Stretching zero-point energy of 2,2-difluoroaziridine

Consider the 3 bonds to hydrogen of 2,2-difluoroaziridine (SMILES FC1(F)CN1), leaving out all other motion: 1 is N–H (1.021 Å, a = 2.17 Å⁻¹); 2 is C–H (1.095 Å, a = 1.93 Å⁻¹); 3 is C–H (1.096 Å, a = 1.93 Å⁻¹). With Δrᵢ a bond's extension and aᵢ its Morse parameter, let xᵢ = aᵢΔrᵢ ∈ ℝ, pᵢ = −i∂/∂xᵢ and yᵢ = 1 − exp(−xᵢ). Wilson's kinetic matrix and B3LYP/def2-SVP force constants, rounded and without couplings under 0.4%, give symmetric matrices g and f. In cm⁻¹, H = p·gp + y·fy, with

p·gp = 84.4p₁² + 67.5(p₂² + p₃²) − 4.6p₂p₃,
y·fy = 37100(y₁² + y₃²) + 37400y₂².

Bound its lowest eigenvalue E. All claims are about this model, not about experiment.

Bounds, including any figure marked "at least", are rounded outwards (lower ones down, upper ones up); within lower bounds, ε and d·η/2 are rounded up, and the bonds' energies down, while the full N is shrunk slightly. The percentages below come from the printed numbers.

Uncoupled, each bond would be a Morse oscillator with energy √(gᵢᵢfᵢᵢ) − gᵢᵢ/4, in all 1748.4310 + 1571.9925 + 1565.6072 = 4886.0307. Since |2gᵢⱼpᵢpⱼ| ≤ ε(gᵢᵢpᵢ² + gⱼⱼpⱼ²) for ε = |gᵢⱼ|/√(gᵢᵢgⱼⱼ), and likewise for f, paying for the cross terms leaves the shares (1, 0.965, 0.965) of the gᵢᵢ and (1, 1, 1) of the fᵢᵢ. So E ≥ 1748.43 + 1544.53 + 1538.25 = 4831.21, and with one quantum in bond 3 the next level is at least 7810.02.

Completing a square with any vector field F(x) gives p·gp ≥ div F − F·g⁻¹F. Take F = N(y − η) for a matrix N with diagonal d, so that div F = Σdᵢ(1 − yᵢ), and put η = f⁻¹d/2. What remains is a quadratic form, and

E ≥ tr N − d·η/2 whenever f − Nᵀg⁻¹N ⪰ 0.

For N = diag(1769.5, 1561.6, 1555.2) that matrix has the pivots 1.30, 1230, 2.44, and E ≥ 4886.3 − 53.70. The choice N = √(gf) makes the matrix vanish. Its trace is half the sum of the harmonic frequencies 3116.5, 3225.3, 3539.1, which before their rounding is at least 4940.4203. It has d = (1769.53, 1588.64, 1582.25) and η = (0.0238, 0.0212, 0.0213), whose unrounded values give d·η/2 ≤ 54.8403. A rounded version that passes the test exactly is N = [1769.53, 0, 0; 0, 1588.63, −26.91; 0, −27.13, 1582.25], which gives 4885.570.

From above, take the product of exp(−bᵢ(1 − mᵢ)xᵢ + bᵢyᵢ), with b = (20.97, 23.54, 23.44) and means ⟨y⟩ = m = (0.0238, 0.0212, 0.0213). Its energy is 2415.754 (kinetic) + 2415.621 (variances) + 54.656 (m·fm). Ritz's method multiplies it by polynomials in y. Each distance below is to the best opposite bound, 4885.583413 or 4885.583415, relative to the anharmonic correction 54.8403.

method | bound | distance | time
N diagonal | ≥ 4832.60 | 97% | 20 ms
N on bonds that meet (5 entries) | ≥ 4885.5800 | 0.0062% | 20 ms
N full (9 entries) | ≥ 4885.5800 | 0.0062% | 3 ms
degree 0 (1 function) | ≤ 4886.04 | 0.83% | 20 ms
degree 2 (10 functions) | ≤ 4885.5899 | 0.012% | 20 ms
degree 4 (35 functions) | ≤ 4885.583420 | 1.3×10⁻⁵% | 20 ms
degree 6 (84 functions) | ≤ 4885.583415 | 3.6×10⁻⁶% | 20 ms

Temple's inequality, with the variance 0.0004103 at degree 6 and the next level's bound 7810.02, gives E ≥ 4885.583413. That beats the full N. So 4885.583413 ≤ E ≤ 4885.583415 for 2,2-difluoroaziridine, and the uncoupled value is too high by at least 0.44.

Forcing some entries of N to zero, and maximizing its trace again, shows what the 3 kinds of pair with the largest |NᵢⱼNⱼᵢ| are worth; the loss is the fall in the lower bound. Couplings are relative to the geometric mean of the diagonal, and the correlation of the y's is the Ritz state's.

pairs | bonds | in g | in f | correlation | loss
(2,3) | C–H, C–H | −0.034 | 0 | −0.017 | 53
(1,2) | N–H, C–H | 0 | 0 | 0.000 | <0.3
(1,3) | N–H, C–H | 0 | 0 | 0.000 | <0.3

For other masses, recalculate the full N, and the Ritz value at degree 6 with b and m adapted to the new g. A deuteron on bond 1 makes g₁₁ = 45.05 and 4418.6955 ≤ E ≤ 4418.6989. A deuteron on bond 2 makes g₂₂ = 36.37 and 4470.5273 ≤ E ≤ 4470.5317. A deuteron on bond 3 makes g₃₃ = 36.37 and 4472.2259 ≤ E ≤ 4472.2304. In this model deuterium therefore prefers bond 1 (N–H), by at least 51 cm⁻¹.

Gaps and ratios use the printed bounds unless stated. Intermediate decimals and uncertified values are each rounded from full precision. The final lower bound is from Temple's inequality. The rounded N that is printed proves less.